A lower bound on the ²P° energy of Os⁶⁹⁺ from three moments of the distance between electrons

In Os⁶⁹⁺, N = 7 electrons move around a fixed nucleus of charge Z = 76. In atomic units their nonrelativistic Hamiltonian is H = Σ h_i + Σ 1/r_ij, with h = −½∇² − Z/r and the second sum over the 21 pairs. We bound E, the lowest energy with total spin S = 1/2, orbital angular momentum L = 1 and odd parity, in the continuum and not just in a basis set. H conserves those and the z components of S and L, so we fix them all. States and levels of H always mean those of this sector. Working is shown rounded, but the final bounds have been verified in interval arithmetic from the exact integrals. Bounds on E are rounded outwards, and the windows between them come from the printed numbers. Some other working uses unrounded values, so its last digits may not match, and a number printed as zero may only be small.

Shells and pairs
The levels of h are −Z²/2n², which is −2888 for the K shell (1s) and −722 for the L shell (2s and 2p). Call everything orthogonal to them external, or X. There h ≥ −Z²/18 = −320.9. The lowest occupation of the shells is K²L⁵, with a one-electron energy of −(13/8)Z² = −9386. It has two ²P° terms, from the configurations A = 1s² 2s² 2p³ and B = 1s² 2p⁵.

The mean of any function of r₁₂ in a pair state is a combination of the direct and exchange radial integrals F^k and G^k of its k-th Legendre component. For Z = 1 these are:
integral | r₁₂ | 1/r₁₂ | 1/r₁₂²
F⁰(1s,1s) | 35/16 | 5/8 | 2/3
F⁰(1s,2s) | 1007/162 | 17/81 | 0.09007
G⁰(1s,2s) | −896/19683 | 16/729 | 512/10935
F⁰(1s,2p) | 2549/486 | 59/243 | 0.08833
G¹(1s,2p) | −896/2187 | 112/2187 | 256/3645
F⁰(2s,2s) | 2167/256 | 77/512 | 4/105
F⁰(2s,2p) | 2001/256 | 83/512 | 17/420
G¹(2s,2p) | −837/256 | 45/512 | 3/56
F⁰(2p,2p) | 1815/256 | 93/512 | 11/210
F²(2p,2p) | −165/256 | 45/512 | 2/21

They scale as 1/Z, Z and Z². Here are the pair states at Z = 76, with the mean number of pairs that the ²P° terms have in each.
pair | number in A | number in B | integrals | ⟨r₁₂⟩ | ⟨1/r₁₂⟩ | ⟨1/r₁₂²⟩
1s² ¹S | 1 | 1 | F⁰ | 0.02878 | 47.50 | 3851
1s2s ¹S | 1 | 0 | F⁰ + G⁰ | 0.08119 | 17.62 | 790.7
1s2s ³S | 3 | 0 | F⁰ − G⁰ | 0.08239 | 14.28 | 249.8
1s2p ¹P° | 3/2 | 5/2 | F⁰ + (1/3)G¹ | 0.06721 | 19.75 | 645.4
1s2p ³P° | 9/2 | 15/2 | F⁰ − (1/3)G¹ | 0.07081 | 17.16 | 375.0
2s² ¹S | 1 | 0 | F⁰ | 0.1114 | 11.43 | 220.0
2s2p ¹P° | 3/2 | 0 | F⁰ + (1/3)G¹ | 0.08851 | 14.55 | 336.9
2s2p ³P° | 9/2 | 0 | F⁰ − (1/3)G¹ | 0.1172 | 10.09 | 130.6
2p² ¹S | 2/3 | 2/3 | F⁰ + (2/5)F² | 0.08990 | 16.48 | 522.6
2p² ³P | 3/2 | 6 | F⁰ − (1/5)F² | 0.09498 | 12.47 | 192.5
2p² ¹D | 5/6 | 10/3 | F⁰ + (1/25)F² | 0.09295 | 14.07 | 324.6
The pairs 2s² ¹S and 2p² ¹S have the same symmetry. The element between them, −G¹(2s,2p)/√3, is 0.02484 for r₁₂, −3.857 for 1/r₁₂ and −178.6 for 1/r₁₂². That is all that connects A and B, with a factor √6/3.

The upper bound
Summed over the pairs, the repulsion is 47.50 + 17.62 + 3·14.28 + (3/2)·19.75 + (9/2)·17.16 + 11.43 + (3/2)·14.55 + (9/2)·10.09 + (2/3)·16.48 + (3/2)·12.47 + (5/6)·14.07 = 334.9 in A, likewise 358.2 in B, and −3.1 between them. The lower eigenvalue of that matrix is 334.5, so the hydrogenic state has the energy −9051.5. With Z − q in place of Z in its orbitals, it has −(13/8)(Z² − q²) + 4.401(Z − q). That is least at q = 1.35, and gives E ≤ −9054.5. Hydrogenic orbitals with the separate charges 75.6 for 1s, 74.2 for 2s and 73.1 for 2p, made orthogonal in order of n, give E ≤ −9055.8 from A alone.

A first lower bound
Bazley's inequality says that 1/r₁₂ ≥ Π(Π r₁₂ Π)⁻¹Π for any projector Π on pair states. For each pair we may choose Π according to where the other electrons are, since that commutes with everything that acts on the pair. Take Π to project on the KK, KL or LL pair states, whichever makes the number of K electrons 2. The resulting Hamiltonian conserves the occupation of the shells. With two K electrons, each pair within the K and L shells keeps a repulsion of 1/⟨r₁₂⟩. The exception is 2s² ¹S with 2p² ¹S, whose 2 × 2 matrix has to be inverted. That gives them 9.568 and 11.85, with −2.644 between them. All other pairs keep nothing.

In K²L⁵ the repulsion kept is 34.74 + 12.32 + 3·12.14 + (3/2)·14.88 + (9/2)·14.12 + 9.568 + (3/2)·11.30 + (9/2)·8.533 + (2/3)·11.85 + (3/2)·10.53 + (5/6)·10.76 = 266.9 in A, likewise 284.8 in B, and −2.2 between them. The lower eigenvalue of that matrix is 266.7, which gives an energy of −9119.3. In K²L⁴X, the K and L electrons must have spin 0 or 1. Of such terms, 1s² 2s² 2p² with 1s² 2p⁴ ³P keeps the least repulsion, 34.74 + 12.32 + 3·12.14 + 14.88 + 3·14.12 + 9.568 + 11.30 + 3·8.533 + 10.53 = 197.7 in 1s² 2s² 2p², likewise 213.2 in 1s² 2p⁴, and −1.5 between them. The lower eigenvalue of that matrix is 197.6. In the same way, each other occupation that occurs in the sector has a floor under its energy.
occupation | one-electron energy ≥ | lowest term | repulsion kept | floor
K²L⁴X | −8984.9 | 1s² 2s² 2p² with 1s² 2p⁴ ³P | 197.6 | −8787.3
K²L³X² | −8583.8 | 1s² 2s² 2p with 1s² 2p³ ²P° | 139.8 | −8444.0
KL⁶ | −7220.0 | – | 0 | −7220.0
KL⁵X | −6818.9 | – | 0 | −6818.9
KL⁴X² | −6417.8 | – | 0 | −6417.8
L⁷ | −5054.0 | – | 0 | −5054.0
L⁶X | −4652.9 | – | 0 | −4652.9
L⁵X² | −4251.8 | – | 0 | −4251.8
Of the remaining occupations that symmetry doesn't rule out, K²L²X³ has the lowest floor, −8090.2.
Every floor is higher, so E ≥ −9119.4.

Spending the spare energy
The other occupations have energy to spare, and we can trade it for more repulsion in the lowest one. Write V = 1/r₁₂, W = Π(Π r₁₂ Π)⁻¹Π and Q = 1 − Π. Bazley's inequality loses Δ = ΠVΠ − W. For any operator Y, expanding (1 − r₁₂Y)†V(1 − r₁₂Y) ≥ 0 gives V ≥ Y + Y† − Y†r₁₂Y. With Y = (1 − τ)W + τVΠ, that is V ≥ ΠVΠ − (1 − τ)²Δ + τ(QVΠ + ΠVQ). The last term takes the pair out of Π, and we remove it by completing a square with any κ > 0:
V ≥ ΠVΠ − (1 − τ)²Δ − τ²σ²/κ − κQ, where σ² = ΠV²Π − (ΠVΠ)².
The best τ is Δκ/(Δκ + σ²), which recovers τΔ. In return, a pair that is outside Π now attracts with strength κ. We use this only where the other electrons' shells are those of K²L⁵ less a pair in Π, with its own κ and τ for KK, KL and LL pairs, and keep Bazley's inequality elsewhere.

For example, 1s2p ³P° has Δ = 17.16 − 1/0.07081 = 3.03 and σ² = 375.0 − 17.16² = 80.7. For small κ a class of pairs recovers about κΔ²/σ². Summed over the pairs:
pairs | Δ | σ² | Δ²/σ² in A
KK | 12.8 | 1594 | 0.10
KL | 32.7 in A, 34.9 in B | 1364 in A, 1243 in B | 0.78
LL | 22.5 in A, 25.8 in B, −0.990 between | 710 in A, 802 in B, −58.0 between | 0.71

Each other occupation pays for every pair whose removal leaves the same shells as removing a pair from K²L⁵. Its spare energy, the height of its floor above −9119.3, has to cover both that payment and the gain in the bound.
occupation | spare energy | payment
K²L⁴X | 332.0 | 2κ_KL + 4κ_LL
K²L³X² | 675.3 | κ_LL
KL⁶ | 1899 | 6κ_KK + 15κ_KL
KL⁵X | 2300 | κ_KK + 5κ_KL
KL⁴X² | 2702 | κ_KL
L⁷ | 4065 | 21κ_KK
L⁶X | 4466 | 6κ_KK
L⁵X² | 4868 | κ_KK

The occupation with the least to spare for each payment is K²L⁴X. A unit of its spare energy buys at first 0.78/2 = 0.39 from KL pairs or 0.71/4 = 0.18 from LL pairs. It pays nothing for KK pairs, so only the other occupations limit κ_KK. We optimize the prices in several forms, to two digits, and note which occupation has the least left over.
form | κ_KK | κ_KL | κ_LL | least left over | gain
all equal | 49 | 49 | 49 | K²L⁴X | 34.9
only KK pairs | 190 | 0 | 0 | L⁷ | 7.7
only KK and KL pairs | 94 | 87 | 0 | KL⁶ | 27.6
only KK and LL pairs | 190 | 0 | 77 | K²L⁴X | 23.6
all free | 150 | 64 | 41 | KL⁶ | 39.3

The proof
KK pairs: σ²/κ is 1594/150 = 10.6, so take τ = 0.55 ≈ 12.8/(12.8 + 10.6). The loss is 0.45²·12.8 + 0.55²·10.6 = 5.80.
KL pairs: σ²/κ is 1364/64 = 21.3, so take τ = 0.61 ≈ 32.7/(32.7 + 21.3). The loss is 0.39²·32.7 + 0.61²·21.3 = 12.9 in A, 12.5 in B.
LL pairs: σ²/κ is 710/41 = 17.3, so take τ = 0.57 ≈ 22.5/(22.5 + 17.3). The loss is 0.43²·22.5 + 0.57²·17.3 = 9.79 in A, 11.1 in B, −0.643 between.
So K²L⁵ keeps a repulsion of 306.4 in A, 328.8 in B and −2.5 between them, with the lower eigenvalue 306.1, for an energy of −9079.9. After paying, the lowest other floors are −7220.0 − 6·150 − 15·64 = −9080.0 for KL⁶, −8787.3 − 2·64 − 4·41 = −9079.3 for K²L⁴X and −8444.0 − 41 = −8485.0 for K²L³X².

Result
−9080.0 ≤ E ≤ −9055.8. The window of 24.2 is 7.2% of the hydrogenic state's repulsion, where Bazley's inequality alone left 63.6.